Is the CCSD density matrix that of any state? Cyanodiacetylene (C₅HN) with C3–C4 at 1.5 Å, (8e, 8o)

The model geometry is linear, with these bond lengths in Å: C1–C2 1.21; C2–C3 1.35; C3–C4 1.22; C4–C5 1.36; C5–N 1.15; C1–H 1.05. From there C3–C4 is set to 1.5 Å, the pieces moving rigidly. H is the Coulomb Hamiltonian of 8 electrons in the 8 natural orbitals of a ¹A₁ CASSCF/6-31G solution, with 15 inner orbitals (11 a₁, 2 b₁, 2 b₂) kept full. This finite model is defined by its integrals in double precision, and its lower bounds say nothing about the continuum.

Orbitals (C2v labels; main atomic weights):
1 (a₁): σ(C4–C5); C5 2p 32%, C4 2p 25%, C4 2s 23%
2 (a₁): σ(C3–C4); C3 2p 28%, C4 2s 25%, C4 2p 25%
3 (b₁), 4 (b₂): π(C3–C4); C4 2p 49%, C3 2p 44%
5 (b₁), 6 (b₂): π*(C3–C4); C3 2p 46%, C4 2p 44%
7 (a₁): σ*(C3–C4); C4 2s 39%, C3 2s 31%, C3 2p 14%
8 (a₁): σ*(C4–C5); C4 2p 36%, C5 2s 32%

The determinant Φ with occupations |22220000⟩ lies at −244.0061 hartree. E is H's lowest singlet eigenvalue, in millihartree (mEh) from there, and −E will be called the correlation energy. Which positivity conditions do the CCSD moments break, and does that take the CCSD energy below E?

Energy bounds are rounded outwards (lower ones down, upper ones up), and the Hartree–Fock, MP2, CCSD and CCSD(T) energies towards E. The bounds' gaps, and the percentages that follow, come from the printed numbers.

⟨H⟩ is linear in the one- and two-electron density matrices (the moments), so its minimum under conditions that every state obeys is a lower bound, here certified in interval arithmetic. The minimizing moments are called the optimum. With annihilators a, occupations n = a†a and their total N, ⟨B†B⟩ ≥ 0 for any linear combination B of monomials aa (D), a†a† (Q) or a†a (G). For aaa (T1) or a†aa (T2), the three-electron terms cancel in ⟨B†B + BB†⟩ ≥ 0. The moments are spin-invariant, and obey the sum rules ⟨X(N − 8)⟩ = ⟨XS_z⟩ = 0 for X = 1 or a†a.

Full CI (492 ¹A₁ functions) gives a state Ψ with the leading weights |22220000⟩ 0.856, |22022000⟩ 0.032, |22200200⟩ 0.032, |22111100⟩ 0.030, |21121010⟩ 0.012, |21210110⟩ 0.012. Ψ proves E ≤ −169.750 and is numerically exact, so a lower bound's gap to that is its own slack. MP2, CCSD (iterated from the CISD amplitudes) and CCSD(T) are floating-point values for the same H, on the restricted Hartree–Fock solution that Φ relaxes to. Its HOMO–LUMO gap is 0.53 hartree. In mEh from Φ, it lies at −0.026, MP2 at −163.961, CCSD at −166.017 and CCSD(T) at −166.348.

The CCSD moments are symmetrized matrix elements between its left (Λ) and right states. They obey the sum rules and give its energy, but since the two states differ, squares need not be positive. Like the optima, they are uncertified. In this selection, n with no arrow counts both spins, and S is an orbital's spin.
rounded mean of | Ψ | CCSD | DQG+T1+T2 | DQG
n₁ | 1.986 | 1.986 | 1.986 | 1.981
n₂ | 1.958 | 1.960 | 1.957 | 1.951
n₃, n₄ | 1.873 | 1.880 | 1.869 | 1.857
n₅, n₆ | 0.126 | 0.119 | 0.130 | 0.141
n₇ | 0.047 | 0.045 | 0.049 | 0.055
n₈ | 0.011 | 0.011 | 0.012 | 0.016
a†₅↑a†₅↓a₃↓a₃↑ | −0.184 | −0.183 | −0.186 | −0.190
a†₇↑a†₇↓a₂↓a₂↑ | −0.073 | −0.072 | −0.073 | −0.074
a†₈↑a†₈↓a₁↓a₁↑ | −0.056 | −0.056 | −0.056 | −0.070
S₃·S₄ | −0.019 | −0.021 | −0.021 | −0.027
S₃·S₅ | −0.016 | −0.013 | −0.016 | −0.018

An eigenvalue is the least value of a condition's mean square over B with coefficients of norm 1. For the CCSD moments:
condition | eigenvalue | its operator B
D | −0.0012 | 0.70 a₆↓a₅↑ − 0.70 a₆↑a₅↓ − 0.13 a₄↓a₃↑ + 0.13 a₄↑a₃↓
Q | −0.0012 | 0.70 a†₃↑a†₄↓ − 0.70 a†₃↓a†₄↑ − 0.13 a†₅↑a†₆↓ + 0.13 a†₅↓a†₆↑
G | −0.00076 | 0.70 a†₃↑a₆↓ − 0.70 a†₄↑a₅↓ + …
T1 | −0.00003 | 0.54 a₆↓a₅↑a₂↑ − 0.54 a₆↑a₅↓a₂↑ − 0.31 a₇↑a₆↓a₃↑ + 0.31 a₇↑a₅↓a₄↑ + 0.30 a₇↓a₆↑a₃↑ + …
T2 | −0.0013 | 0.49 n₅↑a₃↑ + 0.40 n₅↓a₃↑ − 0.28 a†₆↑a₅↑a₄↑ − 0.27 a†₃↓a₅↓a₅↑ + 0.25 a†₇↑a₅↑a₂↑ + …

CCSD violates D, for example on orbitals 3 [π(C3–C4)] and 5 [π*(C3–C4)]. Take B₁ = a₃↓a₃↑ and B₂ = a₅↓a₅↑.
rounded mean of | Ψ | CCSD
B₁†B₁ = n₃↑n₃↓ | 0.9130 | 0.9163
B₂†B₂ = n₅↑n₅↓ | 0.0394 | 0.0359
B₁†B₂ = a†₃↑a†₃↓a₅↓a₅↑ | −0.1844 | −0.1826
In the last column the cross term's size exceeds the Cauchy–Schwarz limit √(0.9163×0.0359) = 0.1814. For B = B₁ + 5B₂, ⟨B†B⟩ = 0.9163 + 25×0.0359 − 10×0.1826 = −0.0122, against 0.0540 in Ψ.

CCSD violates Q, for example on orbitals 3, 4 [π(C3–C4)] and 5, 6 [π*(C3–C4)]. Take B₁ = a†₅↑a†₆↓, B₂ = a†₅↓a†₆↑ and B₃ = a†₃↑a†₄↓.
rounded mean of | Ψ | CCSD
B₁†B₁ = (1−n₅↑)(1−n₆↓) = 1 − n₅↑ − n₆↓ + n₅↑n₆↓ | 0.8946 | 0.8960
B₂†B₂ = (1−n₅↓)(1−n₆↑) = 1 − n₅↓ − n₆↑ + n₅↓n₆↑ | 0.8946 | 0.8960
B₃†B₃ = (1−n₃↑)(1−n₄↓) = 1 − n₃↑ − n₄↓ + n₃↑n₄↓ | 0.0204 | 0.0149
B₁†B₂ = a₆↓a₅↑a†₅↓a†₆↑ = a†₅↓a†₆↑a₆↓a₅↑ | −0.0125 | −0.0141
B₁†B₃ = a₆↓a₅↑a†₃↑a†₄↓ = a†₃↑a†₄↓a₆↓a₅↑ | 0.1041 | 0.0975
B₂†B₃ = a₆↑a₅↓a†₃↑a†₄↓ = a†₃↑a†₄↓a₆↑a₅↓ | −0.0628 | −0.0682
For B = 3B₁ − 2B₂ − 25B₃, the last column gives ⟨B†B⟩ = 9×0.8960 + 4×0.8960 + 625×0.0149 + 12×0.0141 − 150×0.0975 − 100×0.0682 = −0.3153, against 2.6348 in Ψ.

CCSD violates G, for example on orbitals 3, 4 [π(C3–C4)] and 5, 6 [π*(C3–C4)]. Take B₁ = a†₅↑a₄↓ and B₂ = a†₃↑a₆↓.
rounded mean of | Ψ | CCSD
B₁†B₁ = n₄↓(1−n₅↑) = n₄↓ − n₄↓n₅↑ | 0.8904 | 0.8907
B₂†B₂ = (1−n₃↑)n₆↓ = n₆↓ − n₃↑n₆↓ | 0.0168 | 0.0104
B₁†B₂ = a†₄↓a₅↑a†₃↑a₆↓ = −a†₃↑a†₄↓a₆↓a₅↑ | −0.1041 | −0.0975
In the last column the cross term's size exceeds the Cauchy–Schwarz limit √(0.8907×0.0104) = 0.0962. For B = B₁ + 9B₂, ⟨B†B⟩ = 0.8907 + 81×0.0104 − 18×0.0975 = −0.0219, against 0.3774 in Ψ.

The lower bounds L are:
conditions | L | gap over −E | seconds
DQ | −1009.495 | 495% | 0.07
DQG | −188.015 | 11% | 0.1
DQG+T1 | −178.187 | 5.0% | 0.3
DQG+T1+T2 | −171.680 | 1.1% | 1.5
Each comes with an identity ⟨H⟩ − L = a sum of squares, which holds for any moments that obey the sum rules. Split by condition, the certificates found give, in mEh:
certificate | moments | D | Q | G | T1 | T2 | rounding | ⟨H⟩ − L
DQ | Ψ | 416.594 | 423.149 | – | – | – | 0.002 | 839.745
DQ | CCSD | 418.223 | 425.255 | – | – | – | 0.000 | 843.478
DQG | Ψ | 1.540 | 2.823 | 13.901 | – | – | 0.001 | 18.265
DQG | CCSD | 1.465 | 2.894 | 17.639 | – | – | 0.000 | 21.998
DQG+T1 | Ψ | 0.347 | 0.292 | 3.781 | 4.015 | – | 0.002 | 8.437
DQG+T1 | CCSD | −0.073 | −0.058 | 8.936 | 3.365 | – | 0.000 | 12.170
DQG+T1+T2 | Ψ | 0.007 | 0.009 | 0.790 | 0.000 | 1.123 | 0.001 | 1.930
DQG+T1+T2 | CCSD | 0.003 | 0.002 | 4.203 | 0.000 | 1.455 | 0.000 | 5.663

CCSD is at least 3.733 mEh above E (about 2.2% of −E), although no state has its moments. CCSD(T) is at least 3.402 mEh above E (about 2.0% of −E). MP2 is at least 5.789 mEh above E (about 3.4% of −E).